Foreseeing from small pieces where a 2-RDM bound needs help: 10 electrons in 8 orbitals of adenine with its N1–H12 bond stretched to 1.40 Å

Adenine (C₅H₅N₅, SMILES Nc1ncnc2[nH]cnc12, with its heavy atoms numbered from the left), with its N1–H12 bond stretched from 1.00 to 1.40 Å. Bond lengths in Å: N1–C2 1.34; N3–C4, C4–N5 1.32; N5–C6 1.33. We keep 10 electrons in 8 localized RHF/6-31G orbitals, and freeze the other 60. Filled in the mean field: 1 = σ(N1–C2), 2 = σ(N1–H12), 3 = sp(N5), 4 = π(C4–N5–C6), 5 = p(N1). Empty: 6 = σ*(N1–H12), 7 = π*(N3–C4–N5), 8 = σ*(N1–C2).

H = Σ h_pq E_pq + ½ Σ (pq|rs)(E_pq E_rs − δ_qr E_ps), where E_pq = a_p†a_q + b_p†b_q, and a and b annihilate up and down electrons. Our bounds are for this finite model, defined by these rounded integrals, with h_pq = h_qp, (pq|rs) = (qp|rs) = (rs|pq) and all others zero. Repulsion integrals under 5 were replaced by their mean field. All energies are in millihartree.
h11 = −4319, h22 = −3580, h33 = −2955, h44 = −2774, h55 = −3582, h66 = −2852, h77 = −2179, h88 = −3036, h12 = −211, h13 = 5, h16 = 16, h18 = −358, h23 = 2, h26 = −612, h28 = −66, h47 = −228, h57 = 26
(11|11) = 790, (11|22) = 448, (11|33) = 137, (11|44) = 165, (11|55) = 559, (11|66) = 409, (11|77) = 194, (11|88) = 715, (22|22) = 634, (22|33) = 109, (22|44) = 126, (22|55) = 490, (22|66) = 585, (22|77) = 151, (22|88) = 436, (33|33) = 744, (33|44) = 493, (33|55) = 124, (33|66) = 106, (33|77) = 366, (33|88) = 144, (44|44) = 481, (44|55) = 144, (44|66) = 122, (44|77) = 394, (44|88) = 174, (55|55) = 595, (55|66) = 438, (55|77) = 167, (55|88) = 530, (66|66) = 612, (66|77) = 146, (66|88) = 399, (77|77) = 473, (77|88) = 206, (88|88) = 704
(12|12) = 23, (15|15) = 59, (16|16) = 22, (18|18) = 169, (25|25) = 40, (26|26) = 172, (28|28) = 21, (34|34) = 42, (37|37) = 20, (47|47) = 90, (56|56) = 19, (58|58) = 27, (68|68) = 18
(11|12) = 19, (11|16) = −26, (11|18) = 45, (11|26) = 135, (11|28) = 35, (11|45) = −11, (11|47) = −12, (11|57) = −17, (11|68) = −5, (22|12) = 30, (22|16) = 28, (22|18) = 101, (22|26) = 66, (22|47) = −10, (22|57) = −16, (33|18) = −15, (33|26) = 7, (33|45) = 20, (33|47) = 124, (33|57) = 19, (44|18) = −20, (44|26) = 10, (44|28) = 6, (44|45) = 13, (44|47) = 71, (44|57) = 16, (55|12) = 24, (55|16) = −8, (55|18) = 111, (55|26) = 142, (55|28) = 7, (55|47) = −9, (55|57) = −20, (55|68) = −17, (66|12) = 16, (66|16) = 25, (66|18) = 93, (66|26) = −7, (66|28) = −5, (66|47) = −10, (66|57) = −14, (66|68) = −7, (77|18) = −24, (77|26) = 9, (77|28) = 7, (77|45) = 5, (77|47) = −33, (77|57) = 7, (88|12) = 13, (88|16) = −24, (88|18) = 19, (88|26) = 133, (88|28) = 28, (88|45) = −11, (88|47) = −13, (88|57) = −16, (88|68) = −8
(12|16) = 17, (12|18) = 18, (12|26) = 20, (12|28) = 15, (12|68) = 14, (15|25) = 25, (15|56) = 10, (15|58) = 25, (16|26) = −10, (16|28) = 11, (16|68) = 15, (18|26) = 55, (18|28) = −7, (18|45) = 7, (18|57) = −6, (18|68) = −16, (25|56) = 24, (25|58) = 12, (26|28) = 6, (26|57) = −6, (26|68) = −10, (28|68) = 16, (34|37) = 27, (45|47) = 8, (47|57) = 5, (56|58) = 6

We want to raise a lower bound on the energy E of the lowest singlet. In a large molecule, trying every condition would be too slow. Can small pieces of it, as in the method of increments, tell us which to add? The variational 2-RDM (two-electron reduced density matrix) lower bound, or bootstrap, is a semidefinite program. Its unknowns are the one- and two-body moments (expectation values), and it minimizes ⟨H⟩ under conditions that the true state meets. The moments that it finds, the minimizer, need not be those of any state. They can be taken real, and averaged over spin rotations and the changes of orbitals' signs that leave H unchanged. We start with the sum rules ⟨N⟩ = 10, ⟨E_pq N⟩ = 10⟨E_pq⟩ and ⟨S²⟩ = 0, and with ⟨O†O⟩ ≥ 0 for every O that removes two electrons (the P condition), adds two (Q) or moves one (G). At each step we try several further conditions, and keep the cheapest that gains at least two thirds as much as the best.

For orbital 1, say, α1 = a1†a1, β1 = b1†b1, α1′ = 1 − α1, n1 = E11, m1 = 2 − n1, S1 is its spin, and s1 and d1 project on single and double occupation. A configuration lists the number of electrons in each orbital. The upper bound comes from a trial state, here the lowest singlet eigenvector, at −20376.994. Its main configurations, with their weights rounded down, are 22222000 95.8%, 20222200 2.3%, 22202020 0.79%, 02222002 0.43%, 11222101 0.14%, 22212010 0.09%. Numbers are computed in floating point unless they are called proved. Proved bounds are rounded outwards. Unproved energies and gains can be off by 1 in their last digit, as we round them so that they add up. Working uses the printed numbers, an expectation value given without working uses the unrounded moments, and a 0 may be a small number rounded.

We group each empty orbital with the filled one with which it has the largest exchange integral (pq|pq), which gives {1,8}, {2,6}, {3}, {4,7} and {5}. A piece is a few of these groups, with the other orbitals frozen at their mean-field occupations. P, Q and G are exact for two electrons or two holes, so the error starts with pairs of groups. We compare them with the lowest singlet of each such piece that has two to four empty orbitals.
piece | filled orbitals | largest integral that excites both | gap
{1,2,6,8} | σ(N1–C2) and σ(N1–H12) | (18|26) = 55 | 0.872
{1,4,7,8} | σ(N1–C2) and π(C4–N5–C6) | none | 0.001
{2,4,6,7} | σ(N1–H12) and π(C4–N5–C6) | none | 0.035
If these errors simply added, the whole bound's would be 0.908.

Step 1. P, Q and G give −20378.415, which leaves a gap of 1.421. We show a few of the moments, rounded, in units of 10⁻⁴. We mostly pick ones that differ a lot from the trial state's, or that a test below depends on.
moment | meaning | trial state | minimizer
d8 | σ*(N1–C2) doubly occupied | 49 | 55
m2m4 | holes in σ(N1–H12) times holes in π(C4–N5–C6) | 9 | 289
m4n6 | holes in π(C4–N5–C6) times electrons in σ*(N1–H12) | 9 | 316
n6n7 | electrons in σ*(N1–H12) times electrons in π*(N3–C4–N5) | 10 | 300
S2·S8 | spin correlation of σ(N1–H12) and σ*(N1–C2) | 3 | 9
E81² | a pair from σ(N1–C2) to σ*(N1–C2) | −1346 | −1386
E61E82 | electrons from σ(N1–C2) to σ*(N1–H12) and from σ(N1–H12) to σ*(N1–C2) | 120 | −36
Against the trial state, the minimizer changes the terms of H that move no electrons by +1.45. Among the others, it saves most on moving two electrons from σ(N1–C2) and σ(N1–H12) to σ*(N1–H12) and σ*(N1–C2) (−0.80), then a pair from σ(N1–C2) to σ*(N1–C2) (−0.68), then a pair from σ(N1–H12) to σ*(N1–H12) (−0.54).
With K = n6 + n7 + n8 electrons excited, ⟨K(K − 1)⟩/⟨K⟩ would be 1 for double excitations alone. It is 1.02 in the trial state and 1.89 in the minimizer, whose excitations come in larger bunches.

To find the numbered tests, we scan thousands of simple inequalities at the minimizer, and pick a few that it breaks, favouring short ones with a large estimated gain.

(1) W = S1·S8 − S2·S8 vanishes unless σ*(N1–C2) has an unpaired electron. If only orbital 1 has one too, W ≥ −¾, and if only 2 has, W ≥ −¼. If both have, W is 0 in the quartet and ±½√3 in the doublets. So, rounding down, W ≥ −⅞ s8.
⟨⅞ s8 + S1·S8 − S2·S8⟩ = ⅞(11) + (−9) − 9 ≈ −8.4, which is impossible. The trial state gives 2.4.

(2) The spin of σ(N1–H12) can couple to σ*(N1–C2) only while that holds one electron, and S2·S8 is −¾ in a singlet and ¼ in a triplet. So S2·S8 ≤ ¼ s8.
⟨¼ s8 − S2·S8⟩ = ¼(11) − 9 = −6.25, which is impossible. The trial state gives 1.2.

Erdahl's T1 condition is ⟨O†O + OO†⟩ ≥ 0 for any sum O of products of three annihilators. The three-body terms cancel. T2 is like T1, but for products of a creator followed by two annihilators. Braces limit O to some orbitals. Doublet or quartet limits O to that spin. We can ask that a few orbitals have a positive reduced density matrix, with only the electron numbers and spins that the other orbitals can complete. Its higher moments are new unknowns, shared with any other condition on those orbitals.
A condition's cost is its number of Lagrange multipliers: one for an equation or inequality, and r(r + 1)/2 for each spin block with r rows, which makes 6304 for P, Q and G. Its gain is the rise in the bound when we add it and solve again. Its gain in its piece is defined in the same way, for the piece made of its own orbitals, with the conditions kept so far that lie there.
condition | cost | gain in its piece | gain
T1 on {1,2,6,8} | 220 | 0.832 | 0.558
T1 on {1,4,7,8} | 220 | 0.000 | 0.003
T1 on {2,4,6,7} | 220 | 0.018 | 0.035
quartet T2 on {1,4,7,8} | 300 | 0.000 | 0.015
density matrix of {1,2,6,8} | 902 | 0.872 | 1.123
density matrix of {2,4,6,7} | 902 | 0.035 | 0.083
We keep the density matrix of {1,2,6,8}, and the gap falls to 0.298.

Step 2.
moment | meaning | trial state | minimizer
m2n6 | holes in σ(N1–H12) times electrons in σ*(N1–H12) | 1009 | 1014
m4n6 | holes in π(C4–N5–C6) times electrons in σ*(N1–H12) | 9 | 330
n6n7 | electrons in σ*(N1–H12) times electrons in π*(N3–C4–N5) | 10 | 342
E62² | a pair from σ(N1–H12) to σ*(N1–H12) | −3071 | −3076
E81E62 | electrons from σ(N1–C2) to σ*(N1–C2) and from σ(N1–H12) to σ*(N1–H12) | −720 | −747
⟨K(K − 1)⟩/⟨K⟩ is 1.82, against 1.02 in the trial state.

The negative eigenvalues of the whole T1 matrix, over spin orbitals, add up to −424 in those units, with most weight on products of the orbitals 466 (35%), 227 (25%), 178 (10%) and 246 (9%). Those of T2 add up to −2860, led by 6†27 (18%), 2†46 (18%), 7†66 (5%) and 6†26 (5%).

(3) This tests the amplitude for moving a pair from σ(N1–H12) to σ*(N1–H12) with the T1 operators u = a4a6b6 and v = a2b2a4, writing (u,v) for ⟨u†v + vu†⟩.
(u,u) = ⟨α4α6β6 + α4′α6′β6′⟩ = ⟨α4′ − α4′α6 − α4′β6 + α6β6⟩ = 89 − 83 − 82 + 254 = 178
(v,v) = ⟨α2β2α4 + α2′β2′α4′⟩ = ⟨1 − α2′ − β2′ − α4′ + α2′β2′ + α2′α4′ + β2′α4′⟩ = 10000 − 261 − 261 − 89 + 245 + 71 + 71 = 9776
(u,v) = ⟨a6†b6†b2a2⟩ = −1538
For O = 6u + v, (O,O) = 36(178) + 9776 + 12(−1538) = −2272, which is impossible. The trial state gives 3330.

(4) X = α2′ + β7 − α6 takes integer values, so X(X − 1) ≥ 0.
⟨½X(X − 1)⟩ = ⟨α6 − α2′α6 + α2′β7 − α6β7⟩ = 267 − 259 + 73 − 85 = −4, which is impossible. The trial state gives 7.7.

T2′ extends T2 by letting each of its two squares add its own single annihilators, on any of the same orbitals, to O.
condition | cost | gain in its piece | gain
T1 on {1,2,6,8} | 220 | 0.000 | 0.000
quartet T2 on {1,4,7,8} | 300 | 0.000 | 0.002
quartet T2 on {2,4,6,7} | 300 | 0.018 | 0.013
T1 on {2,3,4,6,7} | 875 | 0.018 | 0.011
density matrix of {1,4,7,8} | 902 | 0.001 | 0.016
density matrix of {2,4,6,7} | 902 | 0.035 | 0.045
quartet T2 on {2,3,4,6,7} | 1275 | 0.018 | 0.013
T2′ on {1,2,6,8} | 2928 | 0.000 | 0.000
The last addition has cut the gain of T1 on {1,2,6,8} from 0.558 to 0.000. We keep the density matrix of {2,4,6,7}, and the gap falls to 0.253.

Step 3.
moment | meaning | trial state | minimizer
m5n7 | holes in p(N1) times electrons in π*(N3–C4–N5) | 4 | 16
n6n7 | electrons in σ*(N1–H12) times electrons in π*(N3–C4–N5) | 10 | 23
E62E75 | electrons from σ(N1–H12) to σ*(N1–H12) and from p(N1) to π*(N3–C4–N5) | 138 | 272
E75E26 | electrons from p(N1) to π*(N3–C4–N5) and from σ*(N1–H12) to σ(N1–H12) | −22 | −46
E81E62 | electrons from σ(N1–C2) to σ*(N1–C2) and from σ(N1–H12) to σ*(N1–H12) | −720 | −747

(5) This tests the amplitude for moving two electrons from p(N1) and σ*(N1–H12) to σ(N1–H12) and π*(N3–C4–N5) with the T2 operators u = b6†a4a7, v = b2†a4a5 and w = b6†a5a7.
(u,u) = ⟨α4β6′α7 + α4′β6α7′⟩ = ⟨α7 + α4′β6 − α4′α7 − β6α7⟩ = 91 + 3 − 88 − 6 = 0
(v,v) = ⟨β2′α4α5 + β2α4′α5′⟩ = ⟨β2′ − β2′α4′ − β2′α5′ + α4′α5′⟩ = 261 − 3 − 1 + 2 = 259
(w,w) = ⟨α5β6′α7 + α5′β6α7′⟩ = ⟨α7 + α5′β6 − α5′α7 − β6α7⟩ = 91 + 4 − 4 − 6 = 85
(u,v) = ⟨−a7†b2†b6a5⟩ = 13
(u,w) = ⟨−a5†a4β6 + a5†a4α7⟩ = −(−1) + (−8) = −7
(v,w) = ⟨a7†b2†b6a4⟩ = 3
For O = 19u − v + w, (O,O) = 361(0) + 259 + 85 − 38(13) + 38(−7) − 2(3) = −422, which is impossible. The trial state gives 761.

From here on, if no candidate gains much, we also try T2′ on one or two pieces of three groups, which we pick by an estimate on the whole molecule.
condition | cost | gain in its piece | gain
T1 on {1,4,7,8} | 220 | 0.000 | 0.000
T1 on {1,3,4,7,8} | 875 | 0.000 | 0.000
T1 on {1,4,5,7,8} | 875 | 0.004 | 0.001
density matrix of {1,4,7,8} | 902 | 0.001 | 0.003
T2′ on {1,2,6,8} | 2928 | 0.000 | 0.000
T2′ on {1,4,5,7,8} | 10455 | 0.007 | 0.043
T2′ on {2,4,5,6,7} | 10455 | 0.006 | 0.074
We keep T2′ on {2,4,5,6,7}, and the gap falls to 0.179.

At two of the three steps, a condition with the largest gain in its piece also gained most in the whole. These three additions cost 12259. Leaving out each addition in turn would lose 1.106, 0.000 and 0.074. So the density matrix of {2,4,6,7} could now be dropped. For comparison, P, Q and G would leave 0.414 with all of T1 at a cost of 15792, or 0.008 with all of T2′ at a cost of 164856.

For the conditions that we kept, the Lagrange multipliers write H as a constant plus terms with nonnegative expectation values (a sum-of-squares certificate, too long to print). Rounding them and the trial state, checking in exact arithmetic and rounding the result outwards proves −20377.174 ≤ E ≤ −20376.994.
Evaluating the certificate in the trial state shows where the remaining gap is, rounded so as to add up: 0.013 in P, 0.006 in Q, 0.099 in G, 0.033 in the density matrix of {1,2,6,8}, 0.001 in the density matrix of {2,4,6,7} and 0.027 in T2′ on {2,4,5,6,7}.